How low can the lattice energy of rigid-ion CsNbO₃ be, over all crystal structures?

Ions are modelled as classical hard spheres with central point charges: Cs⁺ of radius 1.7 Å, Nb⁵⁺ of radius 0.65 Å and O²⁻ of radius 1.4 Å. Two ions that don't overlap have the energy Z_i Z_j/r, with r in Å, so the unit is e²/(4πε₀ Å), about 14.4 eV. The radii only define a model, which needn't reproduce a real compound. Bound E₀, the infimum of the Ewald energy per formula unit over all periodic arrangements with the composition CsNbO₃, at any density and with any cell.

Bounds are rounded outwards (lower ones down, upper ones up). Gaps come from the printed bounds.

Onsager spreads each charge over its ion's surface. By Newton's theorem no pair energy changes, and the total with the self-energies Z²/(2R) is a nonnegative field energy. So E₀ ≥ −(1/1.7 + 25/0.65 + 12/1.4)/2 ≈ −(0.5882 + 38.4615 + 8.5714)/2 ≥ −23.9. Shells of like sign may overlap, since that only lowers their repulsion. So the cations' shells can grow by δ if the anions' shrink by δ. The best δ solves 1/(1.7 + δ)² + 25/(0.65 + δ)² = 12/(1.4 − δ)², and δ = 0.56 gives E₀ ≥ −(1/2.26 + 25/1.21 + 12/0.84)/2 ≈ −(0.4425 + 20.6612 + 14.2857)/2 ≥ −17.70.

The contact distances are Cs–Cs 3.4, Cs–Nb 2.35, Cs–O 3.1, Nb–Nb 1.3, Nb–O 2.05, O–O 2.8, and the radius ratios are 1.21 and 0.46. Each structure type (or its antitype) below has its free parameters tuned within a range and is shrunk until ions touch. Only the nearest shells are listed.
type | O around Cs | O around Nb | touching, to 0.5% | volume (Å³) | E, at most
cubic perovskite | 12 at 3.10, 24 at 5.37 | 6 at 2.19, 24 at 4.90 | Cs–O | 84.3 | −13.35
tilted perovskite (c/a = 2.38) | 9 at 3.10, 3 at 3.23 | 6 at 2.22, 6 at 4.87 | Cs–O | 86.8 | −13.21
BaNiO₃ (c/a = 0.73) | 12 at 3.44–3.45, 15 at 5.58 | 6 at 2.05, 6 at 4.11 | Nb–O, O–O | 103 | −13.08
ilmenite (c/a = 3.5) | 6 at 3.12–3.14, 3 at 4.37 | 3 at 2.05, 3 at 2.41 | Nb–O, O–O | 112 | −12.97
The first is Pm-3m with a = 4.384, Cs at (0, 0, 0), Nb at (1/2, 1/2, 1/2), O at (0, 1/2, 1/2).
The cubic perovskite type lies 4.35 above the better smearing bound. Overlapping shells account (from unrounded values) for under 0.1% (Cs–Cs), and field energy for the rest.

More generally, replace each pair energy by a smooth h_ij(r) that is no larger beyond contact. If the matrix of Fourier transforms ĥ_ij(k) is positive semidefinite, the sum of h over all pairs and self-pairs is a sum of squares over k, so E₀ ≥ −[h_CsCs(0) + h_NbNb(0) + 3h_OO(0)]/2. A semidefinite program takes h_ij as a Gaussian-smoothed pair energy plus a polynomial in r² times a Gaussian, and interval arithmetic verifies it. Its dual is the relaxed optimum, a set of neighbour shells (uncertified, and counted only above 0.02 neighbours) that no crystal need have. Gaps are relative to the best lattice energy found.
method | O touching Cs | O touching Nb | h_CsCs(0), h_NbNb(0), h_OO(0) | lower bound | gap | seconds (per Gaussian width)
ionic radii | – | – | 0.588, 38.462, 2.857 | −23.9 | 79% | –
shifted radii | – | – | 0.442, 20.661, 4.762 | −17.70 | 33% | –
degree 3 | 0 | 8.8 | 0.477, 15.217, 5.001 | −15.35 | 15% | 0.4
degree 7 | 1.17 | 8.03 | 0.383, 15.371, 4.714 | −14.95 | 12% | 1.1
degree 15 | 1.42 | 7.92 | 0.373, 15.359, 4.697 | −14.92 | 12% | 2.9
degree 23 | 1.41 | 7.92 | 0.373, 15.359, 4.697 | −14.92 | 12% | 5.1
So −14.92 ≤ E₀ ≤ −13.35.

nearest shells | relaxed optimum | cubic perovskite type
Cs around Cs | 25 at 8.13 | 6 at 4.38, 12 at 6.20
Nb around Cs | 1.74 at 4.64, 0.33 at 7.04 | 8 at 3.80, 24 at 7.27
O around Cs | 1.41 at 3.10, 2.72 at 4.90 | 12 at 3.10, 24 at 5.37
Nb around Nb | 12.2 at 3.61, 1.21 at 4.37 | 6 at 4.38, 12 at 6.20
O around Nb | 7.92 at 2.05, 20.8 at 3.80 | 6 at 2.19, 24 at 4.90
O around O | 12.2 at 2.80, 11.5 at 4.19 | 8 at 3.10, 6 at 4.38
Without the hard cores between like charges, the bound falls to −15.86, and the optimum has O–O pairs at 2.23.